Two-electron density-matrix bounds for formaldazine (H₂CNNCH₂), (8e, 8o)

The model geometry is C2, with these bond lengths in Å: C1–N1, C2–N2 1.26; N1–N2 1.27; C1–H1, C2–H3 1.09; C1–H2, C2–H4 1.08. Angles: N2–N1–C1 132°, H1–C1–N1 124°, H2–C1–N1 118°. Dihedrals: C2–N2–N1–C1 102°, N2–N1–C1–H1 −10°, H2–C1–N1–N2 169°. H is the Coulomb Hamiltonian of 8 electrons in the 8 natural orbitals of a ¹A CASSCF/cc-pVDZ solution, with 11 inner orbitals (6 a, 5 b) kept full. This finite model is defined by its integrals in double precision, and its lower bounds say nothing about the continuum.

Orbitals (C2 labels; main atomic weights):
1 (b): σ(C–N); N 2p 48%, C 2p 30%
2 (a): σ(C–N); N 2p 50%, C 2p 32%
3 (a): π(C–N); N 2p 50%, C 2p 49%
4 (b): π(C–N); C 2p 50%, N 2p 49%
5 (a): π*(C–N, N–N); C 2p 51%, N 2p 47%
6 (b): π*(C–N, N–N); C 2p 50%, N 2p 48%
7 (b): σ*(C–N); C 2p 32%, C 2s 24%, N 2s 21%
8 (a): σ*(C–N); C 2p 28%, N 2p 25%, C 2s 22%

The determinant Φ with occupations |22220000⟩ lies at −186.8766 hartree. E is H's lowest singlet eigenvalue, in millihartree (mEh) from there, and −E will be called the correlation energy. How closely does each positivity condition bound E, and what does it forbid?

Energy bounds are rounded outwards (lower ones down, upper ones up). The gaps and percentages that follow come from the printed numbers, and are rounded down where marked ≥.

⟨H⟩ is linear in the one- and two-electron density matrices (the moments), so its minimum under conditions that every state obeys is a lower bound, here certified in interval arithmetic. The minimizing moments are called the optimum. With annihilators a, occupations n = a†a and their total N, ⟨B†B⟩ ≥ 0 for any linear combination B of monomials aa (D), a†a† (Q) or a†a (G). For aaa (T1) or a†aa (T2), the three-electron terms cancel in ⟨B†B + BB†⟩ ≥ 0. The moments are spin-invariant, and obey the sum rules ⟨X(N − 8)⟩ = ⟨XS_z⟩ = 0 for X = 1 or a†a. So the 8 electrons form 10 singlet and 18 triplet pairs, as do the 8 holes. The 580 distinct moments fill blocks of these sizes.
operators | A | B
D, Q, spin 0 | 20 | 16
D, Q, spin 1 | 12 | 16
G, spin 0 | 32 | 32
G, spin 1 | 32 | 32
T1, spin 1/2 | 84 | 84
T1, spin 3/2 | 28 | 28
T2, spin 1/2 | 256 | 256
T2, spin 3/2 | 112 | 112

H couples Φ by V = 161 mEh to a function with occupations |22111100⟩ that lies Δ = 1116 above it, so those two alone reach about Δ/2 − √(V² + Δ²/4) = −23. Full CI (900 ¹A functions) gives a state Ψ with the leading weights |22220000⟩ 0.914, |22111100⟩ 0.028, |22200200⟩ 0.0081, |22022000⟩ 0.0079, |22202000⟩ 0.0066, |22020200⟩ 0.0060 and occupations 1.983, 1.982, 1.930, 1.928, 0.071, 0.070, 0.018, 0.017. Ψ proves E ≤ −127.306 and is numerically exact, so a lower bound's gap to that is its own slack. Among cheaper upper bounds, CISD (81 functions) gives −119.9, CISDT (289 functions) gives −120.0 and CISDTQ (611 functions) gives −127.144.

In the ladder, Pauli caps each spin orbital at one electron. An eigenvalue is the least value of a condition's mean square over B with coefficients of norm 1, and the last column has those below −10⁻⁵ of the next two conditions, at each optimum.
conditions | E ≥ | gap | gap over −E | seconds | eigenvalues
D | −6564 | 6436.694 | 5056% | 0.1 | Q −3.0, G −12
D+Pauli | −3942 | 3814.694 | 2996% | 0.1 | Q −1.0, G −5.8
DQ | −1191 | 1063.694 | 836% | 0.1 | G −3.0, T1 −0.50
DG | −137.27 | 9.964 | 7.8% | 0.2 | Q −0.029, T1 −0.028
DQG | −134.23 | 6.924 | 5.4% | 0.3 | T1 −0.0050, T2 −0.0085
DQG+T1 | −129.92 | 2.614 | 2.1% | 0.5 | T2 −0.0025
DQG+T2 | −127.536 | 0.230 | 0.18% | 4.0 | T1 −0.00001
DQG+T1+T2 | −127.533 | 0.227 | 0.18% | 4.7 | –

D alone lets orbital 1 [σ(C–N)] hold 3.97 electrons, and Pauli closes 41% of the D gap.

The D+Pauli optimum violates Q, for example on orbitals 1, 2 [σ(C–N)]. Take B₁ = a†₁↑a†₁↓ and B₂ = a†₂↑a†₂↓.
rounded mean of | Ψ | D+Pauli
B₁†B₁ = (1−n₁↑)(1−n₁↓) = 1 − n₁↑ − n₁↓ + n₁↑n₁↓ | 0.002 | 0.074
B₂†B₂ = (1−n₂↑)(1−n₂↓) = 1 − n₂↑ − n₂↓ + n₂↑n₂↓ | 0.002 | −0.165
B₁†B₂ = a₁↓a₁↑a†₂↑a†₂↓ = a†₂↑a†₂↓a₁↓a₁↑ | 0.002 | −0.933
The last column's −0.165 for B₂ is already impossible, and the cross term makes it worse. For B = B₁ + B₂, ⟨B†B⟩ = 0.074 − 0.165 − 2×0.933 = −1.957, against 0.008 in Ψ. In all, Q closes 72% of the D+Pauli gap. Imposing this 2×2 block alone gives E ≥ −3684, or 9.4% of the gain from Q. All of Q on these 2 orbitals gives E ≥ −3233, or 26% of that gain.

The DQ optimum violates G, for example on orbitals 1 [σ(C–N)], 4 [π(C–N)], 6 [π*(C–N, N–N)] and 7 [σ*(C–N)]. Take B₁ = a†₄↑a₇↑ and B₂ = a†₁↑a₆↑.
rounded mean of | Ψ | DQ
B₁†B₁ = (1−n₄↑)n₇↑ = n₇↑ − n₄↑n₇↑ | 0.001 | 0.048
B₂†B₂ = (1−n₁↑)n₆↑ = n₆↑ − n₁↑n₆↑ | 0.001 | 0.048
B₁†B₂ = a†₇↑a₄↑a†₁↑a₆↑ = −a†₁↑a†₇↑a₆↑a₄↑ | 0.000 | −1.041
In the last column the cross term's size exceeds the Cauchy–Schwarz limit √(0.048×0.048) = 0.048. For B = B₁ + B₂, ⟨B†B⟩ = 0.048 + 0.048 − 2×1.041 = −1.986, against 0.002 in Ψ. In all, G closes 99.3% of the DQ gap. Imposing this 2×2 block alone gives E ≥ −1188, or 0.3% of the gain from G. All of G on these 4 orbitals gives E ≥ −1188, or 0.3% of that gain.

The DG optimum violates Q, for example on orbitals 3, 4 [π(C–N)] and 5, 6 [π*(C–N, N–N)]. Take B₁ = a†₆↑a†₆↓, B₂ = a†₅↑a†₅↓, B₃ = a†₄↑a†₄↓ and B₄ = a†₃↑a†₃↓.
rounded mean of | Ψ | DG
B₁†B₁ = (1−n₆↑)(1−n₆↓) = 1 − n₆↑ − n₆↓ + n₆↑n₆↓ | 0.946 | 0.949
B₂†B₂ = (1−n₅↑)(1−n₅↓) = 1 − n₅↑ − n₅↓ + n₅↑n₅↓ | 0.945 | 0.949
B₃†B₃ = (1−n₄↑)(1−n₄↓) = 1 − n₄↑ − n₄↓ + n₄↑n₄↓ | 0.016 | 0.020
B₄†B₄ = (1−n₃↑)(1−n₃↓) = 1 − n₃↑ − n₃↓ + n₃↑n₃↓ | 0.016 | 0.020
B₁†B₂ = a₆↓a₆↑a†₅↑a†₅↓ = a†₅↑a†₅↓a₆↓a₆↑ | 0.014 | 0.016
B₁†B₃ = a₆↓a₆↑a†₄↑a†₄↓ = a†₄↑a†₄↓a₆↓a₆↑ | −0.091 | −0.121
B₁†B₄ = a₆↓a₆↑a†₃↑a†₃↓ = a†₃↑a†₃↓a₆↓a₆↑ | −0.078 | −0.063
B₂†B₃ = a₅↓a₅↑a†₄↑a†₄↓ = a†₄↑a†₄↓a₅↓a₅↑ | −0.082 | −0.068
B₂†B₄ = a₅↓a₅↑a†₃↑a†₃↓ = a†₃↑a†₃↓a₅↓a₅↑ | −0.090 | −0.122
B₃†B₄ = a₄↓a₄↑a†₃↑a†₃↓ = a†₃↑a†₃↓a₄↓a₄↑ | 0.014 | 0.005
For B = B₁ + B₂ + 4B₃ + 4B₄, the last column gives ⟨B†B⟩ = 0.949 + 0.949 + 16×0.020 + 16×0.020 + 2×0.016 − 8×0.121 − 8×0.063 − 8×0.068 − 8×0.122 + 32×0.005 = −0.262, against 0.151 in Ψ. In all, Q closes 31% of the DG gap. Imposing this 4×4 block alone gains next to nothing. All of Q on these 4 orbitals gives E ≥ −137.21, or 2.0% of the gain from Q.

The DQG optimum violates T1, for example on orbitals 3, 4 [π(C–N)] and 5, 6 [π*(C–N, N–N)]. Take B₁ = a₅↑a₄↓a₃↑ and B₂ = a₆↑a₄↓a₄↑ (braces are anticommutators).
rounded mean of | Ψ | DQG
{B₁†, B₁} = n₃↑n₄↓n₅↑ + (1−n₃↑)(1−n₄↓)(1−n₅↑) = 1 − n₃↑ − n₄↓ − n₅↑ + n₃↑n₄↓ + n₃↑n₅↑ + n₄↓n₅↑ | 0.0150 | 0.0160
{B₂†, B₂} = n₄↑n₄↓n₆↑ + (1−n₄↑)(1−n₄↓)(1−n₆↑) | 0.0153 | 0.0052
{B₁†, B₂} = [n₄↓ + (1−n₄↓)]a†₃↑a†₅↑a₆↑a₄↑ = a†₃↑a†₅↑a₆↑a₄↑ | 0.0145 | 0.0108
In the last column the cross term's size exceeds the Cauchy–Schwarz limit √(0.0160×0.0052) = 0.0091. For B = B₁ − 2B₂, ⟨B†B + BB†⟩ = 0.0160 + 4×0.0052 − 4×0.0108 = −0.0064, against 0.0182 in Ψ. In all, T1 closes 62% of the DQG gap. Imposing this 2×2 block alone gains next to nothing. All of T1 on these 4 orbitals gives E ≥ −134.19, or 0.9% of the gain from T1.

The DQG optimum violates T2, for example on orbitals 3, 4 [π(C–N)] and 5, 6 [π*(C–N, N–N)]. Take B₁ = a†₆↓a₆↑a₄↑ and B₂ = a†₆↓a₅↑a₃↑.
rounded mean of | Ψ | DQG
{B₁†, B₁} = n₄↑n₆↑(1−n₆↓) + (1−n₄↑)(1−n₆↑)n₆↓ = n₆↓ + n₄↑n₆↑ − n₄↑n₆↓ − n₆↑n₆↓ | 0.0154 | 0.0158
{B₂†, B₂} = n₃↑n₅↑(1−n₆↓) + (1−n₃↑)(1−n₅↑)n₆↓ | 0.0156 | 0.0051
{B₁†, B₂} = [(1−n₆↓) + n₆↓]a†₄↑a†₆↑a₅↑a₃↑ = a†₄↑a†₆↑a₅↑a₃↑ | 0.0145 | 0.0108
In the last column the cross term's size exceeds the Cauchy–Schwarz limit √(0.0158×0.0051) = 0.0090. For B = B₁ − 2B₂, ⟨B†B + BB†⟩ = 0.0158 + 4×0.0051 − 4×0.0108 = −0.0070, against 0.0198 in Ψ. In all, T2 closes 97% of the DQG gap. Imposing this 2×2 block alone gives E ≥ −134.21, or 0.3% of the gain from T2. All of T2 on these 4 orbitals gives E ≥ −134.19, or 0.6% of that gain.

T2 closes 91% of the DQG+T1 gap. Its eigenvalue −0.0025 at that optimum belongs to B = 0.31 n₆↑a₄↑ − 0.29 a†₅↑a₆↑a₃↑ − 0.25 a†₆↑a₅↑a₃↑ + 0.24 n₅↑a₄↑ + 0.21 n₆↓a₄↑ + …

The optima's moments, here and above, are uncertified. In this selection, n with no arrow counts both spins, and S is an orbital's spin.
rounded mean of | Ψ | DQG+T1+T2 | DQG+T1 | DQG | DQ
n₁ | 1.983 | 1.982 | 1.982 | 1.980 | 1.000
n₂ | 1.982 | 1.982 | 1.981 | 1.980 | 1.000
n₃ | 1.930 | 1.930 | 1.928 | 1.924 | 1.000
n₄ | 1.928 | 1.928 | 1.926 | 1.922 | 1.000
n₅ | 0.071 | 0.071 | 0.074 | 0.078 | 1.000
n₆ | 0.070 | 0.070 | 0.072 | 0.076 | 1.000
n₇ | 0.018 | 0.019 | 0.019 | 0.020 | 1.000
n₈ | 0.017 | 0.018 | 0.018 | 0.019 | 1.000
a†₆↑a†₆↓a₄↓a₄↑ | −0.091 | −0.091 | −0.099 | −0.114 | 0.000
a†₅↑a†₅↓a₃↓a₃↑ | −0.090 | −0.090 | −0.099 | −0.116 | 0.000
a†₅↑a†₅↓a₄↓a₄↑ | −0.082 | −0.082 | −0.075 | −0.058 | 0.000
S₃·S₄ | −0.021 | −0.021 | −0.021 | −0.022 | −0.005
S₅·S₆ | −0.021 | −0.021 | −0.021 | −0.020 | −0.028

So −127.533 ≤ E ≤ −127.306. CISD provably holds at least 119.9/134.23 ≥ 89.3% of the correlation energy by DQG, and 119.9/127.533 ≥ 94.0% by DQG+T1+T2.